LiBe⁶⁺ at a bond length of 0.8: finding a lower bound with a short, complete proof

An electron moves around two fixed nuclei on the z axis: A, of charge 4, at z = −0.4, and B, of charge 3, at z = 0.4. Its distances are a from A and b from B. E is the ground-state energy. In atomic units, without the constant Coulomb energy between A and B,
  H = −∇²/2 + V, with V = −4/a − 3/b.
A large variational calculation gives a computed E, which guides the searches but is not used in the proofs. The task is to prove a lower bound without a basis set, and to find an upper bound.

Use the prolate spheroidal coordinates λ = 5(a + b)/4 and μ = 5(a − b)/4, and let p = λ² − μ², so that λ ≥ 1, −1 ≤ μ ≤ 1 and V = 5μ/(2p) − 35λ/(2p). The lowest state is unique and has no nodes, so it is a function of λ and μ. With Δ = ∇²,
  |∇λ|² = 25(λ² − 1)/(4p), |∇μ|² = 25(1 − μ²)/(4p), ∇λ·∇μ = 0, Δλ = 25λ/(2p), Δμ = −25μ/(2p).

The local energy of φ = exp(−S) is
  W = Hφ/φ = V + ΔS/2 − |∇S|²/2.
For any state ψ of this form, integration by parts gives ⟨ψ|H − W|ψ⟩ = ∫|∇ψ − ψ∇φ/φ|²/2 ≥ 0, so E ≥ inf W (Barta's inequality). Here S must be finite inside the region. It may have cusps, but no kink across a surface, which would add a delta function to W. To be checked by hand, the proof must be short, so allow at most 25 terms in the numerator of W minus a constant, as one fraction in λ and μ. Limits are for ε → 0⁺. Proved bounds are rounded outwards, the window comes from the printed bounds, and its percentage is rounded up.

A beam search adds simple terms to S one at a time, within that limit, with constants sized from the variational calculation. At each step it keeps up to three forms of S, judged by their gap to the computed E and the length of the numerator, and in all it tries about 120. The steps below retrace the start of the winning form, and show in hindsight that all but the last fall short of the final bound. Each new term is compared with others that are picked afterwards, from those that do clearly worse, or from the best few of those that are too long for the search.

Start with S = αλ + βμ, for which
  W = −25α²(λ² − 1)/(8p) − 25β²(1 − μ²)/(8p) + 5(5α − 14)λ/(4p) + 5(2 − 5β)μ/(4p).
A search over simple configurations finds a few that bound inf W from above.
  At λ = 1, μ = ε − 1 (at A), εW tends to C₁ = 25α/8 + 25β/8 − 10, which must not be negative.
  At λ = 1.5, μ = 1 (on the axis, 0.20 from B), W is W₁ = −25α²/8 + 15α/2 − 5β − 19.
So inf W ≤ W₁ + 8C₁/5 = −25α²/8 + 25α/2 − 35 = −45/2 − 25(α − 2)²/8. Whatever the coefficients, that is at most −22.

Some candidates for a term γf, with all the coefficients optimized (computed):
  f | terms in the numerator | best γ | inf W
  μ²/(1 + μ²) | 21 | −1.5 | −15.1
  λ² | 7 | no gain (meaning under about 1% of what is left to gain)
  ln(3 − μ) | 11 | 10 | −12.5
Another candidate within the limit, 1/(4 − μ), does better at this step. But the winning form has f = ln(3 − μ), for which Δf = (50μ/(3 − μ) − 25(1 − μ²)/(3 − μ)²)/(4p), so that S = αλ + βμ + γ ln(3 − μ) and
  W = −25α²(λ² − 1)/(8p) + 5(5α − 14)λ/(4p) + 5(2 − 5β)μ/(4p) + 25γμ/(4p(3 − μ)) − 25γ(1 − μ²)/(8p(3 − μ)²) − 25(1 − μ²)(β − γ/(3 − μ))²/(8p).
A search over simple configurations finds a few that bound inf W from above.
  At λ = 1.5, μ = −0.75 (0.30 from A), W is W₁ = −125α²/54 − 175β²/216 + 35βγ/81 − 14γ²/243 + 50α/9 + 25β/9 − 194γ/243 − 50/3.
  At λ = 1, μ = 0.75 (between A and B, 0.10 from B), W is W₂ = −25β²/8 + 25βγ/9 − 50γ²/81 + 100α/7 − 75β/7 + 2350γ/567 − 250/7.
  At λ = 1, μ = −0.75 (between A and B, 0.10 from A), W is W₃ = −25β²/8 + 5βγ/3 − 2γ²/9 + 100α/7 + 75β/7 − 194γ/63 − 310/7.
So inf W ≤ 5W₁/6 + W₂/12 + W₃/12 = −625α²/324 − 775β²/648 + 355βγ/486 − 86γ²/729 + 1325α/189 + 125β/54 − 2942γ/5103 − 185/9, which is concave. Whatever the coefficients, that is at most −12.4.

Some candidates for a term δf, with all the coefficients optimized (computed):
  f | terms in the numerator | best δ | inf W
  μ⁵ | 19 | −0.015 | −12.49
  ln(1 + λ² − μ²) | 39 | −0.056 | −12.46
  λμ | 14 | no gain
  ln(1.5 + μ) | 17 | −0.097 | −12.47
  μ⁴ | 17 | 0.035 | −12.38
  ln(3 + λ − μ) | 25 | −0.35 | −12.52
  λ² | 17 | no gain
  ln(5 + λ²) | 27 | 0.49 | −12.41
Another candidate within the limit, ln(0.5 + μ²), does better at this step. But the winning form has f = μ⁴, for which Δf = 25(3μ² − 5μ⁴)/p, so that S = αλ + βμ + γ ln(3 − μ) + δμ⁴ and
  W = −25α²(λ² − 1)/(8p) + 5(5α − 14)λ/(4p) + 5(2 − 5β)μ/(4p) + 75δμ²(1 − μ²)/(2p) − 25δμ⁴/p + 25γμ/(4p(3 − μ)) − 25γ(1 − μ²)/(8p(3 − μ)²) − 25(1 − μ²)(β + 4δμ³ − γ/(3 − μ))²/(8p).
A search over simple configurations finds a few that bound inf W from above.
  At λ = 1.5, μ = −1/3 (0.47 from A), W is W₁ = −1125α²/616 − 100β²/77 + 60βγ/77 + 800βδ/2079 − 9γ²/77 − 80γδ/693 − 1600δ²/56133 + 675α/154 + 75β/77 − 9γ/22 + 100δ/63 − 975/77.
  At λ = 1.25, μ = −2/3 (0.23 from A), W is W₂ = −2025α²/1288 − 250β²/161 + 1500βγ/1771 + 16000βδ/4347 − 2250γ²/19481 − 16000γδ/15939 − 256000δ²/117369 + 1125α/161 + 600β/161 − 3150γ/2783 + 800δ/207 − 3390/161.
  At λ = 1.25, μ = −1 (on the axis, 0.10 from A), W is W₃ = −25α²/8 + 125α/9 + 100β/9 − 25γ/9 − 400δ/9 − 130/3.
  At λ = 1.5, μ = 2/3 (0.33 from B), W is W₄ = −225α²/104 − 25β²/26 + 75βγ/91 − 800βδ/351 − 225γ²/1274 + 800γδ/819 − 12800δ²/9477 + 135α/26 − 30β/13 + 1035γ/1274 + 280δ/117 − 177/13.
So inf W ≤ 11W₁/50 + 41W₂/100 + 11W₃/100 + 13W₄/50 = −2515α²/1288 − 755β²/644 + 12981βγ/17710 + 4352βδ/4347 − 1622583γ²/13636700 − 14584γδ/79695 − 146912δ²/117369 + 48592α/7245 + 34261β/14490 − 79578157γ/122730300 − 1878δ/805 − 238183/12075, which is concave. Whatever the coefficients, that is at most −12.307.

Some candidates for a term ηf, with all the coefficients optimized (computed):
  f | terms in the numerator | best η | inf W
  ln(5 + λ²) | 45 | 0.51 | −12.249
  ln(λ) | 23 | −0.13 | −12.246
  μ⁵ | 19 | 0.029 | −12.305
  ln(1.3 + μ) | 23 | 0.075 | −12.329
  μ²/(1 + μ²) | 41 | −0.13 | −12.312
The winning form has f = ln(λ), for which Δf = 25(1/λ² + 1)/(4p), so that S = αλ + βμ + γ ln(3 − μ) + δμ⁴ + η ln(λ).
The winning form has one more term, μ⁵, which raises inf W to about −12.165 (computed). But no short proof is found beyond this step, so stop here.
This step's optimum has α ≈ 1.89, β ≈ 4.33, γ ≈ 11.0, δ ≈ 0.0349 and η ≈ −0.134. To leave room to round the coefficients, aim for E ≥ −12.26. No short proof of that is found, so settle for E ≥ −12.3.

Round the coefficients to fractions one at a time, optimizing the rest again. Repeat with larger denominators, and keep the shortest proof found. With S = 19λ/10 + 259μ/60 + 219 ln(3 − μ)/20 + μ⁴/30 − 2 ln(λ)/15,
  p(V + 12.3) = 123λ²/10 − 35λ/2 + 5μ/2 − 123μ²/10
  pΔS/2 = −5/(12λ²) − 5/12 + 95λ/8 − 1295μ/48 + 5μ²(1 − μ²)/4 − 5μ⁴/6 + 1095μ/(16(3 − μ)) − 1095(1 − μ²)/(32(3 − μ)²)
  p|∇S|²/2 = 25(19/10 − 2/(15λ))²(λ² − 1)/8 + 25(1 − μ²)(259/60 + 2μ³/15 − 219/(20(3 − μ)))²/8
The variables separate, as p(W + 12.3) = F + G with
  F = −13/(36λ²) − 19/(12λ) + 3113/288 − 97λ/24 + 163λ²/160
  G = −1175μ/48 − 123μ²/10 + 5μ²(1 − μ²)/4 − 5μ⁴/6 + 1095μ/(16(3 − μ)) − 1095(1 − μ²)/(32(3 − μ)²) − 25(1 − μ²)(259/60 + 2μ³/15 − 219/(20(3 − μ)))²/8
Numerically, F is lowest near λ = 1.59, at 5.820, and G near μ = 0.68, at −5.779. As p > 0, it is enough to prove F ≥ 5.8 and G ≥ −5.8.
Clearing the denominators of F,
  N = 1440λ²(F − 5.8) = −520 − 2280λ + 7213λ² − 5820λ³ + 1467λ⁴
Put λ = 1 + w, with w ≥ 0. Then
  N = 60 + 554w − 1445w² + 48w³ + 1467w⁴
Rounding each coefficient down gives N ≥ 2Q, where
  Q = 30 + 275w − 750w² + 24w³ + 700w⁴
    Its terms come closest to cancelling near w = 0.64, so try simple squares, including some that are small there, and choose among them by linear programming:
    = 4(1 + 20w)(2 − 3w)² + 174w²(1 − 2w)² + 14 + 3w + 4w⁴
Clearing the denominators of G,
  M = 5760(5.8 + G)(3 − μ)² = 31572 + 23952μ − 153929μ² − 98712μ³ + 235517μ⁴ + 80080μ⁵ − 86640μ⁶ + 22640μ⁷ + 2560μ⁸ − 1920μ⁹ + 320μ¹⁰
Put μ = 2v − 1, with 0 ≤ v ≤ 1. Then
  M = 3360 + 262732v − 3461324v² + 15537440v³ − 28297008v⁴ + 19502080v⁵ + 3522560v⁶ − 13486080v⁷ + 8765440v⁸ − 2621440v⁹ + 327680v¹⁰
    Its terms come closest to cancelling near v = 0.84, so try simple squares, including some that are small there, and choose among them by linear programming:
    = 2(1 − v)(15 − 83v + 78v²)²(7 + 670v) + 20v⁴(250 + 57v)(7 − 10v²)² + 704v⁴(1 − v³)(7 − 10v²)² + 10(1 − v)⁴(20 + 16715v³ + 113390v⁴ + 20000v⁶ + 7058v⁷) + 409550v⁴(1 − v)⁶ + 4v²(1 − v)²(1 − v²)(2500 + 293v) + 2v(1 − v)²(1 − v³)(10 + 771v + 100v⁵) + 10 + 22v + 8v² + 18v⁵ + 22v⁶ + 10v⁸ + 20v⁹ + 50v¹⁰ + 20v¹¹
In the final forms, every term is a product of squares and of factors that are nonnegative in the allowed ranges, so W ≥ −12.3 everywhere, and E ≥ −12.3.

For an upper bound, try ψ = P exp(−S), with S = αλ and P a polynomial. With the parameters optimized (computed), a constant polynomial gives −11.046. Add up to three more terms, one at a time, for as long as each closes at least 5% of the gap to the computed E and leaves the working short.
For the first of them, 10 candidates are tried. The best, and a few of those that do clearly worse, would give:
  λμ²: −11.497
  μ: −11.435
  μ²: −11.528
  μ³: −11.233
Keep μ².
The other nine are tried for the next term, and are listed in the same way:
  μ: −12.033
  λ²μ²: −11.528
  λ³: −11.529
  μ³: −11.827
  λμ²: −11.528
Keep μ.
The other eight are tried for the next term, and are listed in the same way:
  μ⁴: −12.038
  λμ: −12.033
  μ³: −12.078
  λ²: −12.033
Keep μ³.

Take S = 9λ/5 and P = 12 + 13μ² − 9μ − 5μ³. By the variational principle E ≤ ⟨WP² + |∇P|²/2⟩/⟨P²⟩, where ⟨X⟩ is the mean of X with weight exp(−2S). Here
  W = V + ΔS/2 − |∇S|²/2 = (81 − 50λ + 20μ − 81λ²)/(8p)
  P² = 144 − 216μ + 393μ² − 354μ³ + 259μ⁴ − 130μ⁵ + 25μ⁶
  |∇P|²/2 = 25(81 − 468μ + 865μ² − 312μ³ − 721μ⁴ + 780μ⁵ − 225μ⁶)/(8p)
The volume element is proportional to λ² − μ², with μ from −1 to 1 and λ from 1 to ∞. Every integrand is then a polynomial times exp(−kλ), and the integrals Aₙ of λⁿ exp(−kλ) obey Aₙ = A₀ + nAₙ₋₁/k.
With the exact means, ⟨P²⟩ ≈ 289.505 and ⟨WP² + |∇P|²/2⟩ ≈ −3496.63, which proves E ≤ −12.077.

Together, −12.3 ≤ E ≤ −12.077, a window of 0.223. The continuum starts at 0, so the state is bound, and the window is at most 1.9% of its binding energy.